Barta's bound for the Heisenberg model on a 6-site fragment of the body-centred cubic lattice

For 6 spins 1/2, H = Σ Sᵢ·Sⱼ over 8 bonds: 1–3, 1–4, 1–5, 2–4, 2–5, 3–6, 4–6, 5–6. Bound the lowest energy E with total Sᶻ = 0, and the step from E to the lowest energy with Sᶻ = 1.

Bounds are rounded outwards (lower ones down, upper ones up) unless marked “about”. Errors and the step's range come from the printed bounds.

Rotating the sublattice {1,2,6} by π about z (Marshall) makes every exchange element −1/2, so E ≥ min Hψ/ψ for any ψ > 0 on the 20 configurations with 3 spins down. By Lieb–Mattis the ground state has spin (3 − 3)/2 = 0, so E is its energy. If a counts antiparallel bonds, ψ = 1 has Hψ/ψ = 2 − a. As a is at most 8 and averages 8×2×3×3/(6×5) = 24/5, −6 ≤ E ≤ −2.800.

Take ψ = tᵃ with t = 1.34. Exchanging an antiparallel bond's spins adds −½t^(the change in a) to the diagonal energy. The worst configuration at each a:
a | configurations | down spins of the worst | Hψ/ψ
8 | 2 | {3,4,5} | −2 − ½(4t⁻³ + 4t⁻⁴) ≥ −3.452
5 | 8 | {1,2,3} | −0.5 − ½(t³ + 2 + 2t⁻¹) ≥ −3.450
4 | 10 | {1,2,4} | −½(t⁴ + 2t + 1) ≥ −3.453
So E ≥ −3.453. Raising t worsens the row a = 4, and lowering it a = 8. Numerically, those values of a hold 18% and 49% of the true state's weight.

For comparison, H is the sum of the stars of 2 and 3 bonds around {1,2,6}, with the minima −(2 + 2)/4 and −(3 + 2)/4, so E ≥ −1 − 2×1.25 = −3.5.

The eigenvector certifies −3.41422 ≤ E ≤ −3.41421. Barta's and Rayleigh's bounds, each optimized, with parameters counted after symmetry and errors relative to that upper end:
  tᵃ (1 parameter): −3.452 (1.1%) and −3.388 (0.77%)
  a factor per bond (2 parameters): −3.452 (1.1%) and −3.4113 (0.085%)
  + pairs at distance 2 (3 parameters): −3.41422 (<0.001%) and −3.41421 (<0.001%)
  + all pairs (3 parameters): −3.41422 (<0.001%) and −3.41421 (<0.001%)
Rayleigh's best t is about 1.362, and at its unrounded value Barta's bound is about −3.6.

With 2 spins down, such functions give [−2.57067, −2.57066]. So by them alone the singlet–triplet gap lies between −2.57067 + 3.41421 = 0.84354 and −2.57066 + 3.41422 = 0.84356. That sector's eigenvector certifies [−2.57067, −2.57066], and the two eigenvectors put the difference in [0.84354, 0.84356].